Barta's rule for the t–J model on a square pyramid

The bonds ⟨ij⟩ are 1–2, 1–4, 1–5, 2–3, 2–5, 3–4, 3–5, 4–5. N electrons, at most one to a site, hop with amplitude −t and interact by Σ J(Sᵢ·Sⱼ − nᵢnⱼ/4). Does Barta's rule, that E₀ ≥ min Hψ/ψ for positive ψ, apply to the lowest level E₀ of the sector named? Enclose that level.
  (a) N = 3; t = −1 on 1–2, 1–4, 2–3, 3–4 and 1 elsewhere; J = 1; Sᶻ = 1/2; even under the site swap (1 2)(3 4) and even under the site swap (1 3)(2 4)
  (b) N = 3; t = −2 on 1–2, 1–4, 2–3, 3–4 and 1 elsewhere; J = 2; Sᶻ = 1/2; even under the site swap (1 2)(3 4) and even under the site swap (1 3)(2 4)
  (c) N = 3; t = 1; J = 6 on 1–2, 1–4, 2–3, 3–4 and 2 elsewhere; Sᶻ = 1/2; even under the site swap (1 2)(3 4) and even under the site swap (1 3)(2 4)

Bounds are rounded outwards (lower ones down, upper ones up). Percentages come from the rounded numbers as printed.

(a) Label an empty site 0, and order the creation operators by site, ↑ before ↓. A symmetry relabels them, and reordering gives a sign. The amplitudes (with their weights) are ψ₁ on ↑↑↓00 (4), ψ₂ on ↑↓↑00 (4), ψ₃ on ↑↓0↑0 (4), ψ₄ on ↑↓00↑ (4), ψ₅ on ↑0↓0↑ (4), ψ₆ on ↑00↓↑ (4). Configurations unrelated to these vanish in this sector. The weight w counts the configurations that share an amplitude, up to a sign. H is symmetric for the squared norm Σ wψ², and ⟨H⟩ = Σ wψ(Hψ)/Σ wψ². Now
  (Hψ)₁ = −(3/2)ψ₁ − (1/2)ψ₂ + ψ₅ − ψ₆
  (Hψ)₂ = −(1/2)ψ₁ − ψ₂ + (1/2)ψ₃ − ψ₄ + ψ₆
  (Hψ)₃ = (1/2)ψ₂ − (3/2)ψ₃ − ψ₄ + ψ₅
  (Hψ)₄ = −ψ₂ − ψ₃ − (3/2)ψ₄ + 2ψ₅
  (Hψ)₅ = ψ₁ + ψ₃ + 2ψ₄ − (1/2)ψ₅ + 2ψ₆
  (Hψ)₆ = −ψ₁ + ψ₂ + 2ψ₅ − (3/2)ψ₆
The rule needs every off-diagonal element of H to be negative or zero. Around ψ₂ → ψ₁ → ψ₆ → ψ₂ the elements are −1/2, −1, 1. An odd number are positive, and changing the signs of amplitudes keeps the elements' product. So they cannot all be made negative, and the rule does not apply.

For an upper bound, ψ = (−5, 0, −5, −7, 9, −7) has Hψ = (47/2, 0, 47/2, 67/2, −85/2, 67/2) and ⟨H⟩ = (−470 − 470 − 938 − 1530 − 938)/(100 + 100 + 196 + 324 + 196) = −2173/458 ≤ −4.7445. Yet (1, 1, 2, 1, 3, 1) goes to (0, −1/2, −1/2, 3/2, 11/2, 9/2), from which the rule would give the false E₀ ≥ −1/2.

Making every off-diagonal element negative can only lower E₀, as replacing ψ by |ψ| shows, and then the rule holds. That matrix maps (4, 4, 4, 6, 7, 6) to (−21, −20, −21, −31, −71/2, −31), so E₀ ≥ −21/4 = −5.25. Completing squares keeps the signs:
  ⟨ψ|H + 19/4|ψ⟩ = (1/13)(13ψ₁ − 2ψ₂ + 4ψ₅ − 4ψ₆)² + (1/1989)(44ψ₂ + 120ψ₅ + 153ψ₆)² + (1/13)(2ψ₂ + 13ψ₃ − 4ψ₄ + 4ψ₅)² + (1/1989)(−44ψ₂ + 153ψ₄ + 120ψ₅)² + (1903/153)ψ₂² + (1/17)ψ₅² ≥ 0,
so E₀ ≥ −19/4.

Hence −4.75 ≤ E₀ ≤ −4.7445, a gap of 0.15% of the trial energy's depth below the best unsymmetrized configuration (at −1). Numerically (uncertified) E₀ ≈ −4.74482, so the lower bound has 94% of the slack.

(b) Now
  (Hψ)₁ = −3ψ₁ − ψ₂ + ψ₅ − ψ₆
  (Hψ)₂ = −ψ₁ − 2ψ₂ + ψ₃ − ψ₄ + ψ₆
  (Hψ)₃ = ψ₂ − 3ψ₃ − ψ₄ + ψ₅
  (Hψ)₄ = −ψ₂ − ψ₃ − 3ψ₄ + 4ψ₅
  (Hψ)₅ = ψ₁ + ψ₃ + 4ψ₄ − ψ₅ + 4ψ₆
  (Hψ)₆ = −ψ₁ + ψ₂ + 4ψ₅ − 3ψ₆
Around ψ₂ → ψ₁ → ψ₆ → ψ₂ the elements are −1, −1, 1, so again the rule does not apply.

For an upper bound, ψ = (−2, 0, −2, −5, 6, −5) has Hψ = (17, 0, 17, 41, −50, 41) and ⟨H⟩ = (−136 − 136 − 820 − 1200 − 820)/(16 + 16 + 100 + 144 + 100) = −389/47 ≤ −8.2765. Yet (1, 1, 1, 1, 3, 1) goes to (−2, −2, 0, 7, 7, 9), from which the rule would give the false E₀ ≥ −2.

With its off-diagonal elements made negative, H maps (3, 3, 3, 6, 7, 6) to (−25, −24, −25, −52, −61, −52), so E₀ ≥ −61/7 ≥ −8.7143. Better,
  ⟨ψ|H + 17/2|ψ⟩ = (2/11)(11ψ₁ − 2ψ₂ + 2ψ₅ − 2ψ₆)² + (2/1287)(18ψ₂ + 92ψ₅ + 117ψ₆)² + (2/11)(2ψ₂ + 11ψ₃ − 2ψ₄ + 2ψ₅)² + (2/1287)(−18ψ₂ + 117ψ₄ + 92ψ₅)² + (306/13)ψ₂² + (262/117)ψ₅² ≥ 0,
so E₀ ≥ −17/2.

Hence −8.5 ≤ E₀ ≤ −8.2765, a gap of 3.6% of the trial energy's depth below the best unsymmetrized configuration (at −2). Numerically E₀ ≈ −8.2778, so the lower bound has over 99% of the slack.

(c) Now
  (Hψ)₁ = −2ψ₁ + 4ψ₂ + ψ₅ − ψ₆
  (Hψ)₂ = 4ψ₁ − 6ψ₂ − 4ψ₃ − ψ₄ + ψ₆
  (Hψ)₃ = −4ψ₂ − 2ψ₃ − ψ₄ + ψ₅
  (Hψ)₄ = −ψ₂ − ψ₃ − 7ψ₄ − 2ψ₅
  (Hψ)₅ = ψ₁ + ψ₃ − 2ψ₄ − ψ₅ − 2ψ₆
  (Hψ)₆ = −ψ₁ + ψ₂ − 2ψ₅ − 7ψ₆
Around ψ₅ → ψ₁ → ψ₆ → ψ₅ the elements are 1, −1, −2, so again the rule does not apply.

For an upper bound, ψ = (−4, 8, 4, 3, 0, −3) has Hψ = (43, −86, −43, −33, 0, 33) and ⟨H⟩ = (−688 − 2752 − 688 − 396 − 396)/(64 + 256 + 64 + 36 + 36) = −205/19 ≤ −10.7894. Yet (2, 1, 1, 3, 1, 2) goes to (−1, −3, −8, −25, −8, −17), from which the rule would give the false E₀ ≥ −17/2.

With its off-diagonal elements made negative, H maps (6, 11, 6, 6, 4, 6) to (−66, −126, −66, −67, −40, −67), so E₀ ≥ −126/11 ≥ −11.4546. Better,
  ⟨ψ|H + 11|ψ⟩ = (−ψ₂ − ψ₃ + 4ψ₄ − 2ψ₅)² + (1/35)(−17ψ₂ + 35ψ₃ + 2ψ₅)² + (−ψ₁ + ψ₂ − 2ψ₅ + 4ψ₆)² + (1/35)(35ψ₁ + 17ψ₂ + 2ψ₅)² + (52/35)ψ₂² + (1112/35)ψ₅² ≥ 0,
so E₀ ≥ −11.

Hence −11 ≤ E₀ ≤ −10.7894, a gap of 4.4% of the trial energy's depth below the best unsymmetrized configuration (at −6). Numerically E₀ ≈ −10.7913, so the lower bound has over 99% of the slack.